Magnetization steps of spins 1/2 on an 18-site fragment of the face-centred cubic lattice

All 18 sites have spin s = 1/2. H = Σ J Sᵢ·Sⱼ over 33 bonds:
J = 1 on 1–2, 1–3, 1–5, 2–4, 2–5, 3–8, 3–10, 4–9, 4–12, 5–10, 5–12, 5–13, 5–14, 6–11, 6–13, 7–14, 7–15, 8–9, 8–10, 9–12, 10–12, 10–13, 10–16, 11–13, 12–14, 12–16, 13–14, 13–16, 14–15, 14–16, 16–17, 16–18, 17–18
Bound the lowest energy E(S) of each total spin. With M the total Sᶻ, which M are provably the ground state's in H − hM?

Bounds on E(S) are rounded outwards (lower ones down, upper ones up), and the largest ε is rounded up. Gaps, steps and percentages come from the printed numbers.

The polarized state has E(9) = 33×0.25 = 8.25. A magnon Σ uᵢS⁻ᵢ lowers this by ε if εuᵢ = Σⱼ J sⱼ(uᵢ − uⱼ). Here Σⱼ J sⱼ is 1.5 on {1,2,3,4,8,9}, 3 on {5,10,12,13,14,16} and 1 on {6,7,11,15,17,18}, which leads to ε(ε − 3/2)⁴(ε − 5/2)(ε² − (7/2)ε + 1)(ε⁵ − (21/2)ε⁴ + 39ε³ − (491/8)ε² + (309/8)ε − 237/32)² = 0. The largest ε is just under 4.1572 (2-fold). Magnons are bosons whose hard cores and SᶻSᶻ repulsion (J > 0) only raise the energy, so E(9 − k) ≥ 8.25 − 4.1572k, and ε is the saturation field.

For S = 7, split H − 2.5M into solvable pieces, whose minima add up to a lower bound. S(A) sums the spins on the sites A, and a ⊗ b → c gives the sizes of two spins and of their sum. M′ is a piece's own M:
  S₁·S₃ − M′ is least at 1/2 ⊗ 1/2 → 0: −0.75 − 1×0 = −0.75; likewise S₂·S₄ and S₈·S₉
  0.5 S(1,2,5)² − 1.5M′ is least at spin 1/2: 0.5×0.75 − 1.5×(1/2) = −0.375; likewise S(3,8,10)² and S(4,9,12)²
  0.5 S(5,10,13)² − 0.5M′ is least at spin 1/2: 0.5×0.75 − 0.5×(1/2) = 0.125; likewise S(5,12,14)² and S(10,12,16)²
  0.5 S(6,11,13)² − 1.5M′ is least at spin 1/2: 0.5×0.75 − 1.5×(1/2) = −0.375; likewise S(7,14,15)² and S(16,17,18)²
  0.5 S(13,14,16)² − 0.5M′ is least at spin 1/2: 0.5×0.75 − 0.5×(1/2) = 0.125
The pieces' fields total 1.5 + 1 = 2.5 on 1, 2, 3, 4, 8, 9; 1.5 + 2×0.5 = 2.5 on 5, 10, 12, 13, 14, 16; 1.5 on 6, 7, 11, 15, 17, 18. The field missing on single spins costs at most 6×1×(1/2) = 3. Subtract the squares' s(s+1) terms, 11.25. The sum is −3×0.75 − 3×0.375 + 3×0.125 − 3×0.375 + 0.125 − 3 − 11.25 = −18.25, so at M = S, E(S) ≥ −18.25 + 2.5S.

A moment bound minimizes ⟨H⟩ requiring only ⟨O†O⟩ ≥ 0 for spin polynomials O of a given degree, and that S² acts as S(S+1) in the moments used. From degree 2 it also uses two facts about a sector's lowest state: ⟨[H, Sᵢ·Sⱼ×Sₖ]⟩ = 0, and ⟨[O, [H, O]]⟩ ≥ 0 for O = Σ c Sᵢ·Sⱼ. At S = 7 the sizes are 23 (<0.1 s) and 837 (3 s) moments. Certified bounds on E(S), with the pieces retuned for each S:
S | multiplets | magnons ≥ | pieces ≥ | degree 1 ≥ | degree 2 ≥ | trial ≤
8 | 17 | 4.092 | 3.750 | −5.528 | 4.076 | 4.093
7 | 135 | −0.065 | −0.750 | −7.491 | 0.743 | 0.840
6 | 663 | −4.222 | −3.250 | −9.046 | −1.899 | −1.683
5 | 2244 | −8.379 | −5.750 | −10.318 | −4.013 | −3.634
4 | 5508 | −12.536 | −7.250 | −11.379 | −5.648 | −5.182
3 | 9996 | −16.694 | −8.750 | −12.228 | −6.858 | −6.372
2 | 13,260 | −20.851 | −9.750 | −12.864 | −7.676 | −7.258
1 | 11,934 | −25.008 | −9.750 | −13.288 | −8.124 | −7.859
0 | 4862 | −29.165 | −9.750 | −13.501 | −8.445 | −8.399

Relative to the spectrum's width, about 8.25 + 8.399 = 16.649, the worst gaps to the trial energies are 125% for magnons (at S = 0), 15% for pieces (at S = 2), 58% for degree 1 (at S = 8) and 2.9% for degree 2 (at S = 3).

M = S is lowest wherever its trial energy − hS is below the lower bound − hS′ of every other spin S′. That proves these steps below saturation:
  M = 0 between h = 0 and −8.124 + 8.399 = 0.275
  M = 6 between h = −1.683 + 4.013 = 2.33 and 0.743 + 1.683 = 2.426
  M = 7 between h = 0.84 + 1.899 = 2.739 and 4.092 − 0.84 = 3.252
  M = 8 between h = 4.093 − 0.743 = 3.35 and 8.25 − 4.093 = 4.157
The widest of these, at 8/9 of the full M, spans 19% of the saturation field. The table leaves M = 1, 2, 3, 4 and 5 undecided.